The Hartree–Fock weight in arsine, from energy moments

Arsine, AsH₃, has three equal bonds from As, spaced evenly about the z axis at the polar angle ∠HAsz, one of them in the yz plane. It has As–H = 1.53 Å and ∠HAsz = 56°. Ĥ is the Coulomb Hamiltonian of 8 electrons (28 more are frozen) in 7 orbitals: 7a₁² 5e⁴ 8a₁² of Hartree–Fock (RHF) in cc-pVDZ, and the 3 virtual combinations closest to the STO-3G space. Its rounded integrals define a finite-basis problem, not the continuum one. Energies are in mEh, with totals counted from E(RHF) = −2235.898 Eh. The Fock levels are 7a₁ −829 (68% on As), 5e −491 (57% on H), 8a₁ −381 (84% on As), 6e 324 (57% on As) and 9a₁ 477 (52% on H). Percentages are uncertified weights of orbitals on sets of like atoms and, below, of vectors in excitations i → a of the RHF determinant (only the largest are listed).

ψ is the lowest of 260 ¹A′ states (in Cs), with energy E₀. Bound w = |⟨Φ|ψ⟩|², for the RHF determinant Φ, from its Lanczos coefficients a_k (diagonal) and b_k, which encode its energy moments, and a sharp floor under the second level. Bounds are rounded outwards. Widths are taken from the printed bounds; other table entries, intermediate steps and diagnostics use unrounded values.

As exceptions, (V/D)², the share of the variance and the share of the slack come from the printed numbers.

The second ¹A′ level (84% 8a₁ → 6e), rounded down, is β = 373. A verified Cholesky factorization of Ĥ − β plus a rank-one term proves that only ψ lies below it (this step needs the whole matrix, and is not timed below). So w is Φ's whole weight below 373. These are the heaviest excitations in ψ, each with the norm V and mean energy D of its part of ĤΦ, and the first-order weight (V/D)² (all uncertified):
excitation | coupling V | energy D | (V/D)² | weight in ψ
5e² → 6e² | 131 | 1078 | 0.015 | 0.015
5e 8a₁ → 6e 9a₁ | 77 | 1113 | 0.0048 | 0.0059
7a₁ 5e → 6e 9a₁ | 85 | 1602 | 0.0028 | 0.0042
8a₁² → 6e² | 64 | 934 | 0.0047 | 0.0040
5e² → 6e 9a₁ | 71 | 1212 | 0.0034 | 0.0040

Their V² make up 69% of the variance, b₁² = 238.81². With a₁ = 0, Cantelli's inequality gives w ≥ 373²/(373² + 238.81²) ≈ 0.709. Next, a₂ = 1214.31, so the Ritz values are 607.155 ∓ √(607.155² + 238.81²) = −45.28 and 1259.59. As E₀ is below the first, averaging (Ĥ − 1259.59)² in Φ gives w ≤ (238.81² + 1259.59²)/1304.87² ≈ 0.966 (Gauss). For the other side, the pivots of the Lanczos matrix minus β start from d₁ = −373, with d₂ = 1214.31 − 373 + 238.81²/373 = 994.2. Closing the chain with a* = β + b₂²/d₂ = 373 + 431.49²/994.2 = 560.3 makes β an eigenvalue, with the levels −58.7, 373 and 1460.2 (Gauss–Radau) and the lowest eigenvector (1, −0.2457, 0.1713). No spectrum with these moments has less weight below β (Chebyshev–Markov–Stieltjes), so w ≥ 1/(1 + 0.2457² + 0.1713²) ≈ 0.917.

Repeating this for 7 steps (0.4 ms to find a_k and b_k), the lowest levels also enclose E₀ (Lehmann, Ritz). The last column uses the uncertified w = 0.95638:
k | a_k | b_k | d_k | a* | E₀ ≥ | E₀ ≤ | w ≥ | w ≤ | width/(1 − w)
1 | 0 | 239 | −373 | 220 | −152.9 | 0 | 0.709 | 1 | 6.7
2 | 1214 | 431 | 994 | 560 | −58.7 | −45.2 | 0.917 | 0.966 | 1.1
3 | 1974 | 670 | 1414 | 690 | −50.4 | −48.7 | 0.9506 | 0.9584 | 0.18
4 | 2160 | 897 | 1470 | 921 | −49.42 | −49.11 | 0.9552 | 0.9571 | 0.044
5 | 2257 | 1022 | 1336 | 1155 | −49.280 | −49.205 | 0.95613 | 0.95665 | 0.012
6 | 2184 | 969 | 1029 | 1286 | −49.256 | −49.234 | 0.95631 | 0.95649 | 0.0041
7 | 2035 | 738 | 749 | 1100 | −49.2497 | −49.2448 | 0.956358 | 0.956406 | 0.0011

At k = 3, 74% of the slack is in the lower bound, whose spectrum puts 0.013 at 373. The true second level has no weight, and the heaviest excited levels have 0.011 at 912 (57% 5e 8a₁ → 6e²), 0.0056 at 1031 (37% 5e² → 6e²) and 0.0049 at 1080 (38% 5e 8a₁ → 6e 9a₁), uncertified. Lowering β to 162 or 35 would leave w ≥ 0.935 or 0.851. Knowing E₀ = −49.25 would give Eckart's w ≥ 373/422.25 ≈ 0.883, and Gordon's w ≤ 1/(1 + (49.25/238.81)²) ≈ 0.960, and then [0.9505, 0.9569] at k = 2, [0.95571, 0.95653] at k = 3 and [0.95626, 0.95643] at k = 4.

Varying ∠HAsz, with new orbitals each time:
∠HAsz | b₁ | a₂ | b₂ | β | w ≥ (Cantelli) | w at k = 2 | w later | heaviest excitation
56° | 239 | 1214 | 431 | 373 | 0.709 | [0.917, 0.966] | [0.9552, 0.9571] at k = 4 | 1.5% 5e² → 6e²
65° | 237 | 1216 | 419 | 367 | 0.704 | [0.919, 0.966] | [0.9567, 0.9583] at k = 4 | 1.2% 5e² → 6e²
75° | 238 | 1204 | 424 | 264 | 0.551 | [0.888, 0.966] | [0.9540, 0.9570] at k = 4 | 1.0% 5e² → 6e²
85° | 236 | 1206 | 429 | 171 | 0.344 | [0.829, 0.966] | [0.9545, 0.9566] at k = 5 | 1.1% 5e² → 9a₁²